20 + 12 unequal charges on the sphere S² with the long-range repulsion −r

32 classical particles lie on the unit sphere in ℝ³: 20 of kind A with charge q = 1 and 12 of kind B with charge q = 3. A pair at chord distance r has the energy qq′ times −r. Enclose the lowest total energy E₀.

Bounds are rounded outwards (lower ones down, upper ones up). Unless stated otherwise, gaps come from the printed bounds, and shares of the gap are rounded so that they add up.

With t = x·y = 1 − r²/2, two unit charges have f(t) = −(2 − 2t)^(1/2). The zonal polynomials of S² are P₁ = t, P₂ = (3t² − 1)/2, P₃ = (5t³ − 3t)/2, P₄ = (35t⁴ − 30t² + 3)/8, … By the addition theorem, Σ_ij z_i z_j P_k(t_ij) ≥ 0 for any weights z.

First take z = q. Then any h = Σ c_k P_k ≤ f with c₁, c₂, … ≥ 0 gives E₀ ≥ [3136c₀ − 128h(1)]/2, as Σq = 56 and Σq² = 128. That is the Delsarte–Yudin problem for M = 49/2 ≈ 24.5 equal particles. If their low multipoles vanished, a particle's partners would have Σ t^j = M⟨t^j⟩ − 1, with the uniform average ⟨t^j⟩, that is −1, 7.1667, −1, 3.9, −1, 2.5, … The best h of degree m touches f at the nodes t of their Gauss or Radau rule, with weights w, and proves 64 Σ w f. The table skips some m, and uses the unrounded t and w.
m | t (w) | f(t) | lower bound
1 | −0.043 (23.5) | −1.444 | −2171.8
2 | −1 (5.84), 0.274 (17.66) | −2.000, −1.205 | −2109.4
3 | −0.599 (11.62), 0.502 (11.88) | −1.789, −0.9981 | −2088.86
4 | −1 (2.56), −0.332 (11.83), 0.602 (9.11) | −2.000, −1.632, −0.8918 | −2083.41
5 | −0.792 (6.29), −0.073 (10.17), 0.671 (7.04) | −1.893, −1.465, −0.8111 | −2081.09
7 | −0.888 (3.45), −0.455 (6.83), 0.157 (7.67), 0.716 (5.55) | −1.943, −1.706, −1.298, −0.7543 | −2080.224

A single h touches f at the same t for all pairs, whatever their charges. Instead give pairs of the kinds a and b their own h_ab = c_ab + Σ G_k[a, b] P_k ≤ f. If the matrices G_k are positive semidefinite, each multipole term T_k = ½ Σ_ij q_i q_j G_k[a_i, a_j] P_k(t_ij) is nonnegative, and E is a constant plus Σ_pairs qq′(f − h_ab) + Σ T_k. A certificate of degree 4, checked in interval arithmetic, is
h_AA = −1.34189 + 0.7848 P₁ + 0.1669 P₂ + 0.0627 P₃ + 0.0224 P₄
h_AB = −1.34223 + 0.7797 P₁ + 0.1605 P₂ + 0.055 P₃ + 0.0164 P₄
h_BB = −1.34341 + 0.7747 P₁ + 0.1544 P₂ + 0.0487 P₃ + 0.0124 P₄
The G_k pass an exact positivity test, with determinants 5.2×10⁻⁵, 9.1×10⁻⁶, 2.8×10⁻⁵, 8.8×10⁻⁶. The constant is qq′c_ab for each pair, less ½q² Σ_k G_k[a, a] for each particle:
E₀ ≥ 190 × (−1.34189) + 720 × (−1.34223) + 594 × (−1.34341) − 10 × 1.0368 − 54 × 0.9902 = −2083.18904.

Semidefinite programs give the best certificates. The middle columns are the dual optimum's nearest shell with at least 0.05 partners, as t (partners), and are uncertified.
degree | A around A | A around B | B around B | lower bound | seconds
1 | 0.006 (19) | −0.032 (20) | −0.071 (11) | −2171.6 | 0.07
2 | 0.342 (15.1) | 0.288 (14.54) | 0.233 (8.46) | −2109.2 | 0.1
4 | 0.695 (9.29) | 0.618 (6.45) | 0.538 (4.93) | −2083.10 | 0.2
7 | 0.849 (5.44) | 0.724 (3.16) | 0.615 (4.07) | −2079.655 | 0.3
10 | 0.872 (4.88) | 0.752 (1.65) | 0.624 (4.5) | −2079.4499 | 0.5
16 | 0.878 (4.8) | 0.748 (1.31) | 0.63 (4.52) | −2079.4227 | 0.9
24 | 0.878 (4.74) | 0.749 (1.32) | 0.63 (4.51) | −2079.4215 | 1.5

The best of 800 numerical descents (point group C1) has its nearest pairs in these ranges (up to four in a row).
pairs | t (partners) | energy of all such pairs
A around A | 0.91 to 0.5 (8), 0.41 to 0.1 (3.6), 0.03 to −0.99 (7.4) | −226.8738
A around B | 0.79 to 0.7 (2.42), 0.5 to −0.99 (17.58) | −1038.9961
B around B | 0.66 to 0.58 (3.83), 0.22 to 0.21 (0.33), 0.05 to −0.32 (3.83), −0.51 to −0.56 (0.5) | −813.4984
So −2079.4215 ≤ E₀ ≤ −2079.3683. Relative to the correlation energy (the 74.04 saved over random positions), the gap is 1.2% with a single h of degree 7, and with matrices 125% at degree 1, 40% at 2, 5.0% at 4, 0.39% at 7, 0.11% at 10, 0.073% at 16 and 0.072% at 24.

From unrounded values, the last gap comes from f − h on AA pairs (19%), T₃ (13%), f − h on BB pairs (13%), f − h on AB pairs (12%) and other terms, each no larger (43% in all). In the degree-24 certificate, the top eigenvectors of G₁, G₂, …, times the charges, weight a B 2.98, 2.85, 2.6, 2.22, 1.67, 1.07 times as much as an A, against the charge ratio 3.